Which orbitals give the best lower bound from a few operators: one N=O bond and one lone pair of peroxynitrous acid with its O1–O2–N–O4 dihedral at 150°

Peroxynitrous acid (HNO₃, SMILES OON=O, with its heavy atoms numbered from the left), turned about its O2–N bond so that the dihedral O1–O2–N–O4 is 150° (from 0°). Bond lengths in Å: N–O4 1.18. We keep 6 electrons in 5 atom-centred combinations of RHF/6-31G orbitals, and freeze the other 26. They are 1 = sp(N→O4), 2 = sp(O4→N), 3 = p(N), 4 = p(O4), 5 = p′(O4).

Let a_p and b_p remove an up and a down electron from orbital p, and E_pq = a_p†a_q + b_p†b_q. Then H = Σ h_pq E_pq + ½ Σ (pq|rs) (E_pq E_rs − δ_qr E_ps) is defined by these rounded integrals, with h_pq = h_qp and (pq|rs) = (qp|rs) = (rs|pq). Any others are set to zero. That can drop small repulsion integrals, apart from their mean field, which we add to h. With that and the rounding, this H is only a model of the active space. Energies are in millihartree.
h11 = −3485, h22 = −4327, h33 = −2744, h44 = −3720, h55 = −3738, h12 = −774, h13 = 30, h14 = −12, h15 = −30, h23 = −15, h24 = −16, h25 = −59, h34 = −184, h35 = 2, h45 = 2
(11|11) = 983, (11|22) = 624, (11|33) = 732, (11|44) = 474, (11|55) = 481, (22|22) = 1073, (22|33) = 450, (22|44) = 796, (22|55) = 797, (33|33) = 727, (33|44) = 377, (33|55) = 374, (44|44) = 788, (44|55) = 708, (55|55) = 785
(12|12) = 18, (13|13) = 85, (14|14) = 4, (15|15) = 8, (23|23) = 3, (24|24) = 75, (25|25) = 76, (34|34) = 5, (35|35) = 2, (45|45) = 39
(11|12) = 41, (11|13) = −3, (11|15) = 11, (11|23) = 2, (11|25) = 6, (22|12) = 18, (22|13) = −2, (22|14) = 4, (22|15) = 4, (22|23) = 6, (22|24) = 3, (22|25) = 17, (22|34) = 4, (33|12) = 12, (33|13) = −8, (33|15) = 8, (33|25) = 4, (33|34) = −9, (44|12) = −3, (44|14) = 4, (44|23) = 4, (44|24) = 4, (44|25) = 12, (55|12) = −2, (55|13) = −2, (55|14) = 3, (55|15) = 2, (55|23) = 4, (55|25) = 16
(12|34) = 6, (13|14) = 9, (13|23) = 6, (13|24) = 20, (13|35) = −2, (14|23) = 3, (14|24) = 4, (15|25) = 7, (23|24) = 6

E₀ is the lowest energy of this finite-basis H for 6 electrons with total spin 0. ⟨H⟩ is linear in the moments γ_pq = ⟨E_pq⟩ and Γ(pq|rs) = ⟨E_pq E_rs⟩ − δ_qr γ_ps, the spin-free one- and two-electron reduced density matrices (RDMs). As H is real, we can take the state to be real, with γ_pq = γ_qp and Γ(pq|rs) = Γ(rs|pq) = Γ(qp|sr). Minimizing ⟨H⟩ over all values of the moments that meet a chosen set of necessary conditions is a semidefinite program, and gives a lower bound (the variational 2-RDM method, or bootstrap).

Our operators are the excitations E_pq, the triplet excitations M_pq = √6 b_p†a_q, the singlet pairs S_pq = b_q a_p + b_p a_q, the triplet pairs T_pq = √6 a_q a_p, the hole pairs S† and T†, and c_p = √2 a_p and c†. The square roots only clear fractions. Averaging a state over all directions of its spin leaves γ and Γ unchanged, so we always do so, for trial states too. Then γ and Γ determine the averages of our operators' products. Normal ordering gives
⟨E_pq†E_rs⟩ = δ_pr γ_qs + Γ(qp|rs)

The N-representability conditions that we impose are:
- Sum rules, two for the number of electrons and one for the total spin: Σ γ_pp = 6, Σ_r Γ(pq|rr) = 5γ_pq and Σ_r Γ(pr|rq) = −γ_pq.
- Box bounds: 0 ≤ γ_pp ≤ 2, 0 ≤ Γ(pp|qq) ≤ 4, and any other γ is within ±1 and Γ within ±2.
- ⟨A†A⟩ ≥ 0 for each single operator A above.
- The square O†O has ⟨O†O⟩ ≥ 0 for every real combination O of the operators in a chosen basis, so that their moment matrix ⟨A†B⟩ is positive semidefinite. It has a block for each type of operator, and the constant 1 counts as type E. Complete blocks give the P (S, T), Q (S†, T†) and G (E, M) conditions.

This H is small enough to diagonalize, so we do that first. To make a trial state, we take the main kets of the exact lowest state, and optimize and round their amplitudes. This trial state, which we don't normalize, gives an upper bound. In its kets, pq creates the singlet pair a_p†b_q† + a_q†b_p†, and pp creates a_p†b_p†.
ψ = 100|12 34 55⟩ + 94|22 34 55⟩ + 93|11 44 55⟩ + 91|12 44 55⟩ + 76|11 34 55⟩ + 69|22 44 55⟩ + 56|22 33 55⟩ + 45|12 33 55⟩ + 28|11 33 55⟩ + 7|13 24 55⟩ − 5|11 22 55⟩ − 4|11 22 44⟩ − 3|11 22 34⟩ + 3|11 24 55⟩ − 3|13 44 55⟩ − 3|14 22 55⟩ − 3|23 44 55⟩ − 3|33 44 55⟩ + 2|11 23 55⟩ − 2|13 22 55⟩ + 2|14 33 55⟩ + 2|24 33 55⟩ − |12 33 44⟩
Its energy is U ≈ −14583.064, and its correlation energy, counted from the determinant of its most occupied natural orbitals, is 72. The orbitals hold 0.96, 1.04, 0.79, 1.21 and 2.00 electrons. By the gap we mean U minus the lower bound, and by a gain or loss a rise or fall of the lower bound. We also solve with complete blocks beforehand, and use that bound and E₀ to judge our progress and decide when to stop.

We start with an empty basis. The bound is then −17054.

A complete block is the same condition in any orbitals, but a few operators are not, and nor are the box bounds. We add up to 28 operators in these orbitals, and then start again in localized orbitals that span the same space. To set that budget, we made a first run in each set of orbitals, not shown here. Each could go past 16 operators while its gap was still large, but had to stop once it had 28 or more. They added 30 and 28 respectively, and both were cut off with their gaps still large. We took the smallest number, but at least 16. At each step we look for single operators or small groups that would rule out the current minimizer, and shortlist them, mainly by cheap estimates that use ψ. We try each candidate by solving again, and keep the one that raises the bound most per operator. Those that we show or work through are picked afterwards: the winner, and a sample that favours large gains and violations. Choices are made before rounding, and ties or very near ties are broken arbitrarily. Gains, losses and computed bounds follow from the rounded gaps, so a very small gain or loss shows as zero. Moments, matrix entries, weights and other diagnostics are each rounded from unrounded values, so they can disagree in the last digits, or show as zero when small. Numbers are computed in floating point unless they are called proved. Proved bounds are rounded outwards, and the windows between them come from the printed numbers, as do percentages. By the minimizer we mean the optimal moments, taken near their analytic centre if they aren't unique.

The dual solution is a certificate: it writes ⟨H⟩ as the bound plus nonnegative terms, such as weighted squares. A term's slack is its value in ψ, so the slacks add up to the gap and show where the bound, or ψ, falls short. In a tight certificate, an operator's square can therefore have a large weight only if the operator nearly annihilates ψ. A certificate's split into squares isn't unique, so squares that we quote in different places can come from different splits.

Step 1. The gap is 2471. We try 22 candidates, and show 7.
Terms with most slack, taking at most one from each block: the square of T13† with weight 102 has 186; 85(2 + Γ(13|13)) has 169; 76(2 + Γ(25|25)) has 151.
The off-diagonal moments that lower the minimizer's energy most, relative to ψ, are Γ(11|12) = −2 (0.47 in ψ; coefficient 82 in ⟨H⟩, counting every term with this moment), Γ(13|13) = −2 (−0.01 in ψ; coefficient 85 in ⟨H⟩), Γ(25|25) = −2 (−0.02 in ψ; coefficient 76 in ⟨H⟩) and Γ(24|24) = −2 (−0.01 in ψ; coefficient 75 in ⟨H⟩).
Gains from some candidates: E13, E24 and E42 → 263; E24, E31 and E42 → 263; M14, M23 and M24 → 128; M23 and M24 → 44; M25 and M52 → 127; S11 and S33 → 170; S11†, S12† and S33† → 332.
A larger group can help where its members can't. So when progress is slow, we may also add many of a block's operators at once, and repeatedly drop those that the certificate needs least. Of the groups along the way that are small enough for one step (never over 14) and keep over 15% of the gain that the pruning starts with, we take the one that gains most per operator. Blocks that are hardly violated or lack fewer than four operators are left out. A dash means that the operators added gain too little to be worth pruning, or that pruning left no such group.
block | lowest eigenvalue if complete | missing operators | gain from all | group left by pruning | its gain | per operator
E | −18 | 26 | 2395 | 1, E11, E33 | 449 | 150
M | −25 | 25 | 2232 | M12, M13, M14, M21, M22, M23, M24, M31, M32, M34, M41, M42, M43, M44 | 1543 | 110
S | −19 | 15 | 1225 | S11, S12, S22, S33, S34, S44, S55 | 831 | 119
S† | −21 | 15 | 1797 | S11†, S12†, S13†, S14†, S15†, S22†, S23†, S24†, S25†, S33†, S34†, S35†, S44†, S45† | 1491 | 107
T | −7.6 | 10 | 378 | T13, T14, T15, T23, T24, T25 | 283 | 47
T† | −7.4 | 10 | 471 | T13†, T14†, T15†, T23†, T24†, T25† | 355 | 59
c | −0.43 | 5 | 21 | – | – | –
c† | −1.5 | 5 | 108 | – | – | –
We keep the constant, E11 and E33.

Step 2. The gap is 2022. We try 30 candidates, and show 10.
(a) The minimizer has Γ(13|33) = 2 (−0.01 in ψ; coefficient −16 in ⟨H⟩), Γ(11|13) = −1 (−0.01 in ψ; coefficient −6 in ⟨H⟩), γ13 = −1 (−0.03 in ψ; coefficient 60 in ⟨H⟩), γ11 = 1, γ33 = 1, Γ(11|11) = 0, Γ(11|33) = 1, Γ(13|31) = −1 and Γ(33|33) = 0. For O = E13 + 0.7 E11 − 0.7 E33,
⟨O†O⟩ = [γ33 + Γ(13|31)] + 0.49[γ11 + Γ(11|11)] + 0.49[γ33 + Γ(33|33)] + 1.4[γ13 + Γ(11|13)] − 1.4Γ(13|33) − 0.98Γ(11|33) = 0.00 + 0.49 + 0.49 − 2.80 − 2.80 − 0.98 = −5.60, against 0.82 in ψ.
Adding E13 would constrain γ13 and Γ(13|33), whose box-bound terms have slack 29 + 20 = 49. It gains 58.
(b) The minimizer has Γ(11|12) = −2 (0.47 in ψ; coefficient 82 in ⟨H⟩), Γ(12|12) = −2 (0.43 in ψ; coefficient 18 in ⟨H⟩), γ12 = 1, γ22 = 1.33 and Γ(12|21) = 0. For O = E21 + 0.9 E11 + 0.8 E12,
⟨O†O⟩ = [γ11 + Γ(12|21)] + 0.81[γ11 + Γ(11|11)] + 0.64[γ22 + Γ(12|21)] + 1.8Γ(11|12) + 1.6Γ(12|12) + 1.44[γ12 + Γ(11|12)] = 1.00 + 0.81 + 0.85 − 3.60 − 3.20 − 1.44 = −5.58, against 7.2 in ψ.
Adding E12 and E21 would constrain Γ(11|12), Γ(12|12) and γ12, whose box-bound terms have slack 113 + 44 + 28 = 185. They gain 293, and separately they gain 89 and 138.
(c) The minimizer has Γ(33|34) = 2 (0.31 in ψ; coefficient −18 in ⟨H⟩), γ34 = 1, γ44 = 1 and Γ(34|43) = 0.11. For O = E33 − E34,
⟨O†O⟩ = [γ33 + Γ(33|33)] + [γ44 + Γ(34|43)] − 2[γ34 + Γ(33|34)] = 1.00 + 1.11 − 6.00 = −3.89, against 0.37 in ψ.
Adding E34 would constrain γ34 and Γ(33|34), whose box-bound terms have slack 36 + 30 = 66. It gains 52.
Gains from other candidates: E21 → 138; E25 → 71; E42 → 18; E43 → 26; M23 and M24 → 42; S11 and S33 → 170; S11† and S12† → 135.
We keep E12 and E21. The operator E12 − E11 takes an electron from the antibonding combination of sp(O4→N) and sp(N→O4), φ2 − φ1 (where φ_p is orbital p), which holds only 0.020 electrons. So its square averages to only 0.059 in ψ, against 1.6 for E12 alone. The new certificate has E12 in the square of E11 + 0.67 E33 − 0.6 E12 − 0.1 E21 − 0.94, with weight 151, and its cross terms with E12 supply all of the coefficient 18 of Γ(12|12) in ⟨H⟩.

Step 3. The gap is 1729. We try 27 candidates, and show 9.
(a) The minimizer has Γ(12|34) = −2 (0.78 in ψ; coefficient 12 in ⟨H⟩) and Γ(33|34) = 2 (0.31 in ψ; coefficient −18 in ⟨H⟩). For A = E33, B = E34 and C = E21,
⟨A†A⟩ = γ33 + Γ(33|33) = 1
⟨A†B⟩ = γ34 + Γ(33|34) = 3, ⟨B†B⟩ = γ44 + Γ(34|43) = 1.77
⟨A†C⟩ = Γ(12|33) = 1, ⟨B†C⟩ = Γ(12|34) = −2, ⟨C†C⟩ = γ11 + Γ(12|21) = 1.93
So O = A − B − 0.7C has ⟨O†O⟩ = −6.5, against 1.1 in ψ.
Adding E34 would constrain γ34, Γ(12|43), Γ(12|34) and Γ(33|34), whose box-bound terms have slack 36 + 36 + 33 + 30 = 135. It gains 121.
(b) The minimizer has Γ(13|24) = −2 (0.01 in ψ; coefficient 40 in ⟨H⟩) and Γ(13|13) = −2 (−0.01 in ψ; coefficient 85 in ⟨H⟩). For A = E13, B = E24, C = E31 and D = E41,
⟨A†A⟩ = γ33 + Γ(13|31) = 0.03
⟨A†B⟩ = Γ(13|42) = −2, ⟨B†B⟩ = γ44 + Γ(24|42) = 0.23
⟨A†C⟩ = Γ(13|13) = −2, ⟨B†C⟩ = Γ(13|24) = −2, ⟨C†C⟩ = γ11 + Γ(13|31) = 0
⟨A†D⟩ = Γ(13|14) = −2, ⟨B†D⟩ = Γ(14|24) = −2, ⟨C†D⟩ = Γ(13|41) = −2, ⟨D†D⟩ = γ11 + Γ(14|41) = 0.63
So O = A + B + C + 0.9D has ⟨O†O⟩ = −22, against 0.1 in ψ.
Adding E13, E24, E31 and E41 would constrain Γ(13|13), Γ(13|24), Γ(13|42), Γ(13|14) and 9 more, whose box-bound terms have slack 169 + 80 + 61 + 36 + 138 = 484. They gain 522.
Gains from other candidates: E14 → 24; E23 → 25; E42 → 23; M23 and M24 → 30; S11 and S33 → 168; S22† and S44† → 150; S22†, S44† and S55† → 379.
We keep E13, E24, E31 and E41. The new certificate has E31 in the square of E31 + 0.88 E13 + 0.42 E24 + 0.25 + …, with weight 48, and its cross terms with E31 supply all of the coefficient 85 of Γ(13|13) in ⟨H⟩.

Step 4. The gap is 1207. We try 23 candidates, and show 13.
Terms with most slack: 76(2 + Γ(25|25)) has 151; 75(2 + Γ(24|24)) has 149; 39(2 + Γ(45|45)) has 78.
(a) The minimizer has Γ(12|34) = −2 (0.78 in ψ; coefficient 12 in ⟨H⟩) and Γ(11|34) = 1.98 (0.85 in ψ; coefficient 0 in ⟨H⟩). For A = E43, B = E11 and C = E12,
⟨A†A⟩ = γ33 + Γ(34|43) = 1.28
⟨A†B⟩ = Γ(11|34) = 1.98, ⟨B†B⟩ = γ11 + Γ(11|11) = 1.24
⟨A†C⟩ = Γ(12|34) = −2, ⟨B†C⟩ = γ12 + Γ(11|12) = 1.48, ⟨C†C⟩ = γ22 + Γ(12|21) = 2
So O = A − 0.9B + 0.8C has ⟨O†O⟩ = −5.3, against 1.2 in ψ.
Adding E43 would constrain γ34, Γ(12|43), Γ(12|34) and Γ(33|34), whose box-bound terms have slack 36 + 36 + 33 + 30 = 135. It gains 96.
(b) The minimizer has Γ(14|42) = 2 (−0.59 in ψ; coefficient 8 in ⟨H⟩), γ11 = 0.97, γ12 = 1, γ22 = 1.03, Γ(14|41) = −0.56 and Γ(24|42) = −0.94. For O = E42 − 0.9 E41,
⟨O†O⟩ = [γ22 + Γ(24|42)] + 0.81[γ11 + Γ(14|41)] − 1.8[γ12 + Γ(14|42)] = 0.09 + 0.33 − 5.40 = −4.98, against 0.02 in ψ.
Adding E42 would constrain Γ(24|24), γ12 and Γ(14|42), whose box-bound terms have slack 149 + 18 + 10 = 177. It gains 155.
(c) The minimizer has Γ(23|24) = −2 (0.00 in ψ; coefficient 12 in ⟨H⟩) and Γ(23|33) = 2 (0.00 in ψ; coefficient 0 in ⟨H⟩). For A = E32, B = E24 and C = E33,
⟨A†A⟩ = γ22 + Γ(23|32) = 0.94
⟨A†B⟩ = Γ(23|24) = −2, ⟨B†B⟩ = γ44 + Γ(24|42) = 0.42
⟨A†C⟩ = γ23 + Γ(23|33) = 1.97, ⟨B†C⟩ = Γ(24|33) = 0.61, ⟨C†C⟩ = γ33 + Γ(33|33) = 0.91
So O = A + 0.9B − 0.8C has ⟨O†O⟩ = −5.8, against 1.7 in ψ.
Adding E32 would constrain Γ(13|23), Γ(23|24), γ12, Γ(23|33) and 2 more, whose box-bound terms have slack 24 + 24 + 18 + 16 + 17 = 99. It gains 80.
Gains from other candidates: E25 → 64; E34 → 120; E44 → 20; E51 → 52; E54 → 3; E55 → 20; M14, M23 and M24 → 87; M25 and M52 → 108; S22 and S44 → 107; S22†, S44† and S55† → 379.
We keep E42, which moves an electron from sp(O4→N) to p(O4).

Step 5. The gap is 1052. We try 24 candidates.
Off the diagonal, the energy is lowered most by Γ(25|25) = −2 (−0.02 in ψ; coefficient 76 in ⟨H⟩), Γ(45|45) = −2 (0.00 in ψ; coefficient 39 in ⟨H⟩) and Γ(22|25) = −2 (0.00 in ψ; coefficient 34 in ⟨H⟩).
As a check, we then solve for each operator not yet in block E, with these gains: E14 → 75; E15 → 38; E22 → 93; E23 → 98; E25 → 65; E32 → 118; E34 → 121; E35 → 16; E43 → 97; E44 → 25; E45 → 1; E51 → 51; E52 → 74; E53 → 15; E54 → 1; E55 → 24.
The best of these is also the best of our candidates. We keep E34, which moves an electron from p(O4) to p(N). The operator E34 − 1.3 E33 takes an electron from the antibonding combination of p(O4) and p(N), φ4 − 1.3φ3, which holds only 0.07 electrons. So its square averages to only 0.29 in ψ, against 1.8 for E34 alone. The new certificate has E34 in the square of E33 − 0.46 E12 − 0.46 E21 − 0.3 E34 + …, with weight 43, and its cross terms with E34 supply all of the coefficient 12 of Γ(12|43) in ⟨H⟩.

In tables, O combines the new operators, and perhaps some already in the basis, so that its square has a negative average at the minimizer.

Steps 6 to 18, showing only what we keep:
step | gap | add | O | ⟨O†O⟩ | in ψ | gain
6 | 931 | E32 | E31 − 0.9 E32 | −4.1 | 0.03 | 111
7 | 820 | E22 | E22 + E32 + 0.8 E41 | −4.4 | 1.7 | 101
8 | 719 | E25, E52 | E25 + E52 + 0.8 E22 | −10 | 1.9 | 222
9 | 497 | E15 | E15 + 0.8 E52 + 0.6 E33 | −4.3 | 1.4 | 88
10 | 409 | E23 | E23 + E41 | −3.6 | 0.80 | 79
11 | 330 | E43 | E11 − E34 − E43 | −4.9 | 1.8 | 68
12 | 262.1 | E44 | E44 + 0.8 E41 + 0.7 E13 + 0.7 E31 | −7.0 | 1.9 | 55.3
13 | 206.8 | S44†, S55† | S44† + S55† | −7.9 | 0.30 | 77.8
14 | 129.0 | S11† | S55† + 0.9 S11† | −6.5 | 0.74 | 23.7
15 | 105.3 | E53 | E53 − 0.9 E13 | −3.3 | 0.33 | 15.2
16 | 90.1 | E51 | E51 − 0.7 E22 + 0.6 E21 | −0.62 | 0.038 | 10.2
17 | 79.9 | M33, M34, M43 | M43 − 0.8 M34 + 0.7 M33 | −2.0 | 0.55 | 25.4
18 | 54.5 | E14 | E42 + 0.9 E14 + 0.8 E24 − 0.8 E41 | −0.53 | 0.063 | 4.4

With 28 operators added, the bound is −14633.2 and the gap is 50.1.

The sum-of-squares certificate for the conditions that we chose, rounded to rational numbers and verified in exact arithmetic, proves E₀ ≥ −14633.2. These are some of its main squares:
weight | operator | slack
377 | E11 + 0.56 E33 + 0.44 E21 − 0.99 + … | 16
249 | E33 + 0.45 E43 − 0.24 E34 − 0.99 + … | 1
38 | M43 + 0.84 M33 − 0.37 M34 | 0.3
To see why E33 and the constant go together, note that E33|12 34 55⟩ = |12 34 55⟩. So this ket of ψ is annihilated by E33 − 1. Its square averages to 0.36 in ψ, against 0.94 for E33 alone.
The operator M33 − 0.8 M34 takes an electron from the antibonding combination of p(N) and p(O4), φ3 − 0.8φ4, which holds only 0.07 electrons. So its square averages to only 0.16 in ψ, against 1.9 for M33 alone.

With the trial state, we have proved −14633.2 ≤ E₀ ≤ −14583.0, a window of 50.2, or 70% of ψ's correlation energy. Our earlier diagonalization gave E₀ ≈ −14583.3, so the lower bound is off by 49.9 and the upper by 0.3.

Now take localized orbitals. In terms of the first set of orbitals χ, they are:
1 = σ(N–O4) ≈ 0.70χ1 + 0.71χ2
2 = π(N–O4) ≈ 0.59χ3 + 0.81χ4
3 = p(O4) ≈ χ5
4 = π*(N–O4) ≈ 0.81χ3 − 0.59χ4
5 = σ*(N–O4) ≈ 0.71χ1 − 0.70χ2
The integrals are rounded afresh, so E₀ may change a little:
h11 = −4690, h22 = −3554, h33 = −3736, h44 = −2909, h55 = −3123, h12 = −28, h13 = −65, h14 = −16, h15 = 402, h23 = 2, h24 = 408, h25 = 15, h35 = 23, h45 = 42
(11|11) = 903, (11|22) = 631, (11|33) = 640, (11|44) = 605, (11|55) = 808, (22|22) = 592, (22|33) = 591, (22|44) = 543, (22|55) = 614, (33|33) = 785, (33|44) = 491, (33|55) = 638, (44|44) = 592, (44|55) = 603, (55|55) = 784
(12|12) = 65, (13|13) = 49, (14|14) = 30, (15|15) = 202, (23|23) = 26, (24|24) = 171, (25|25) = 32, (34|34) = 14, (35|35) = 34, (45|45) = 42
(11|12) = 4, (11|13) = 14, (11|14) = 5, (11|15) = −14, (11|24) = −14, (11|25) = −8, (11|35) = −2, (11|45) = −4, (22|12) = 6, (22|13) = 10, (22|14) = −2, (22|15) = −57, (22|24) = −72, (22|25) = −5, (22|35) = −4, (22|45) = −6, (33|12) = 10, (33|13) = 12, (33|14) = 3, (33|15) = −158, (33|24) = −159, (33|25) = −2, (33|35) = −10, (33|45) = −11, (44|12) = −2, (44|13) = 8, (44|14) = −2, (44|15) = 37, (44|24) = 41, (44|25) = −2, (55|12) = 3, (55|13) = 13, (55|14) = 5, (55|15) = −29, (55|24) = −26, (55|25) = −4, (55|35) = −3, (55|45) = −5
(12|14) = 8, (12|15) = −9, (12|24) = −11, (12|25) = −7, (12|34) = −2, (12|45) = 45, (13|23) = 2, (13|35) = −34, (14|15) = −2, (14|24) = −3, (14|25) = 28, (14|45) = 13, (15|24) = 143, (15|35) = 7, (15|45) = 8, (23|34) = −18, (24|25) = −2, (24|35) = 5, (24|45) = 6

As before, we first diagonalize H, solve with complete blocks, and make a trial state:
ψ = 100|11 22 33⟩ − 18|11 33 44⟩ − 6|22 33 55⟩ + 4|11 24 33⟩ − 4|15 24 33⟩ − 2|11 22 55⟩ + 2|12 33 45⟩ + 2|33 44 55⟩ + |15 33 44⟩
Its energy is U ≈ −14580.340, and its correlation energy, counted from its first ket, is 68. The orbitals hold 1.98, 1.92, 2.00, 0.08 and 0.02 electrons.

With the same starting basis, the bound is −21507.

Step 1, showing only what we keep:
step | gap | add | O | ⟨O†O⟩ | in ψ | gain
1 | 6927 | M31, M35 | M31 + M35 | −18 | <0.1 | 874

Step 2. The gap is 6053. We try 23 candidates, and show 6.
Off the diagonal, the energy is lowered most by γ24 = −0.81 (0.06 in ψ; coefficient 816 in ⟨H⟩), Γ(24|33) = 2 (0.12 in ψ; coefficient −318 in ⟨H⟩), Γ(15|42) = −2 (0.05 in ψ; coefficient 286 in ⟨H⟩) and Γ(15|24) = −2 (−0.19 in ψ; coefficient 286 in ⟨H⟩).
Gains from some candidates: E15 and E24 → 572; M13 → 234; M24 → 0; M33 → 38; S14 and S25 → 360; S15, S24 and S44 → 728.
We again try pruning whole blocks.
block | lowest eigenvalue if complete | missing operators | gain from all | group left by pruning | its gain | per operator
E | −21 | 26 | 6002 | E15, E24, E42, E44 | 2228 | 557
M | −37 | 23 | 5774 | M12, M14, M15, M21, M24, M25, M32, M34, M42, M44, M45, M51, M52 | 4332 | 333
S | −18 | 15 | 3579 | S11, S12, S14, S15, S22, S24, S25, S33, S44, S45, S55 | 3463 | 315
S† | −19 | 15 | 3973 | S11†, S12†, S14†, S15†, S22†, S23†, S24†, S25†, S33†, S34†, S44†, S45†, S55† | 3775 | 290
T | −8.7 | 10 | 237 | – | – | –
T† | −5.6 | 10 | 359 | – | – | –
c | −1.4 | 5 | 81 | – | – | –
c† | −1.5 | 5 | 91 | – | – | –
We keep E15, E24, E42 and E44.

Step 3, showing only what we keep:
step | gap | add | O | ⟨O†O⟩ | in ψ | gain
3 | 3825 | E51 | E15 + 0.6 E51 | −1.7 | 0.60 | 385

Step 4. The gap is 3440. We try 43 candidates.
Terms with most slack: 174(2 − Γ(24|33)) has 327; 116(2 + Γ(11|24)) has 246; 92(2 + Γ(24|55)) has 184.
Off the diagonal, the energy is lowered most by Γ(24|33) = 2 (0.12 in ψ; coefficient −318 in ⟨H⟩), γ24 = −0.60 (0.06 in ψ; coefficient 816 in ⟨H⟩), Γ(15|33) = 1.37 (−0.02 in ψ; coefficient −316 in ⟨H⟩) and Γ(15|22) = 2 (−0.01 in ψ; coefficient −114 in ⟨H⟩).
As a check, we then solve for each operator not yet in block E, with these gains: the constant → 28; E11 → 250; E12 → 183; E13 → 20; E14 → 57; E21 → 174; E22 → 61; E23 → 0; E25 → 18; E31 → 20; E32 → 0; E33 → 309; E34 → 0; E35 → 112; E41 → 51; E43 → 0; E45 → 157; E52 → 14; E53 → 80; E54 → 132; E55 → 190.
And for each not yet in block M: M11 → 4; M12 → 0; M13 → 233; M14 → 0; M15 → 0; M21 → 0; M22 → 0; M23 → 8; M24 → 0; M25 → 0; M32 → 42; M33 → 38; M34 → 32; M41 → 0; M42 → 3; M43 → 0; M44 → 0; M45 → 0; M51 → 31; M52 → 0; M53 → 177; M54 → 0; M55 → 21.
The best of these is also the best of our candidates. We keep E33, which counts the electrons in p(O4). The new certificate has E33 in the square of E24 + 0.37 E44 + 0.32 E42 − 0.27 E33 + …, with weight 244, and its cross terms with E33 supply −174 of the coefficient −318 of Γ(24|33) in ⟨H⟩.

Step 5. The gap is 3131. We try 43 candidates, and show 6.
Slack in each block or other part of the certificate, leaving out any that rounds to zero: box bounds 3035, single operators 13, E 83.
add | O | ⟨O†O⟩ | in ψ | gain
E11 | E24 + 0.8 E11 − 0.7 E33 | −4.0 | 0.17 | 368
M32 | M31 − M32 | −14 | <0.1 | 42
M33 | M33 + M35 | −18 | <0.1 | 38
M42 | M31 + 0.5 M42 | −2.7 | 1.4 | 4
S15, S24 | S15 + S24 | −7.7 | 0.05 | 217
S15†, S24† | S15† + S24† | −7.7 | 0.04 | 217
We keep E11, which counts the electrons in σ(N–O4).

Step 6. The gap is 2763. We try 41 candidates, and show 9.
add | O | ⟨O†O⟩ | in ψ | gain
1 | E24 − 0.5 E33 + 1 | −1.1 | 0.09 | 25
E12 | E12 − 0.7 E11 + 0.7 E33 | −6.1 | 0.03 | 207
E21 | E21 − E24 | −4.6 | 0.16 | 197
E53 | E11 − E33 + E53 | −6.0 | 2.0 | 105
E54, E55 | E54 + E55 + 0.8 E15 | −12 | 0.1 | 433
E55 | E15 + E55 | −3.9 | 0.06 | 249
M13 | M13 + M35 | −12 | 0.1 | 232
M32 | M31 − M32 | −14 | <0.1 | 42
M51 | M35 − 0.6 M51 | −5.1 | 2.1 | 31
We keep E55, which counts the electrons in σ*(N–O4).

Steps 7 to 22, showing only what we keep:
step | gap | add | O | ⟨O†O⟩ | in ψ | gain
7 | 2514 | M13 | M13 − M31 | −12 | 0.1 | 234
8 | 2280 | E12 | E12 − 0.7 E11 + 0.7 E33 | −6.1 | 0.03 | 217
9 | 2063 | E45 | E44 + E45 | −5.9 | 0.16 | 373
10 | 1690 | E21 | E21 + E45 | −3.9 | 0.02 | 315
11 | 1375 | E14 | E14 + 0.7 E12 + 0.7 E45 | −5.9 | 0.02 | 196
12 | 1179 | E25 | E25 − 0.7 E11 + 0.7 E33 | −5.6 | 0.02 | 247
13 | 932 | E41 | E25 + 0.6 E41 | −1.7 | 0.73 | 181
14 | 751 | E35 | E35 + 0.7 E15 + 0.7 E55 | −5.6 | 0.03 | 147
15 | 604 | 1 | E24 − 0.5 E11 + 0.4 E42 + 1 | −1.1 | 0.13 | 120
16 | 484 | E54 | E45 + E54 | −3.9 | 0.10 | 85
17 | 399 | M53 | M35 − 0.6 M53 | −5.1 | 2.0 | 66
18 | 333 | E52 | E25 + 0.6 E52 | −1.7 | 0.69 | 63
19 | 269.5 | S22†, S24†, S33† | S33† + 0.7 S22† − 0.7 S24† | −11 | <0.1 | 123.2
20 | 146.3 | S44† | S33† + 0.7 S44† | −3.8 | 1.9 | 40.5
21 | 105.8 | E31 | E31 + 0.7 E11 − 0.7 E33 | −6.5 | 0.01 | 40.2
22 | 65.6 | E34 | E12 − E34 | −4.0 | 0.02 | 15.8

With 28 operators added, the bound is −14630.1 and the gap is 49.8.

The sum-of-squares certificate for the conditions that we chose, rounded to rational numbers and verified in exact arithmetic, proves E₀ ≥ −14630.2. These are some of its main squares:
weight | operator | slack
661 | E15 + 0.19 E24 + 0.15 E51 + 0.15 E42 + … | 9
243 | E24 − 0.41 E33 + 0.2 E44 + 0.81 + … | 1
75 | S22† − 0.26 S24† + 0.17 S44† + 0.09 S33† | 0.04
Note that E15|15 24 33⟩ = 2 E42|11 22 33⟩ and E15|12 33 45⟩ = −E42|11 22 33⟩. In ψ, |15 24 33⟩, |12 33 45⟩ and |11 22 33⟩ have amplitudes −4, 2 and 100, so they cancel in E15 + 0.1 E42. Its square averages to 0.0079 in ψ, against 0.027 for E15 alone.

With the trial state, we have proved −14630.2 ≤ E₀ ≤ −14580.3, a window of 49.9, or 73% of ψ's correlation energy. Our earlier diagonalization gave E₀ ≈ −14581.7, so the lower bound is off by 48.5 and the upper by 1.4.

Each set of orbitals has its own trial state, and complete blocks would leave them gaps of 2.352 and 3.45. So to compare them, we give how far each gap is above that:
operators added, at most | atom-centred orbitals | localized orbitals
0 | 2469 | 6924
6 | 1727 | 3822
11 | 929 | 2277
17 | 328 | 748
22 | 102.9 | 266.0
28 | 47.7 | 46.3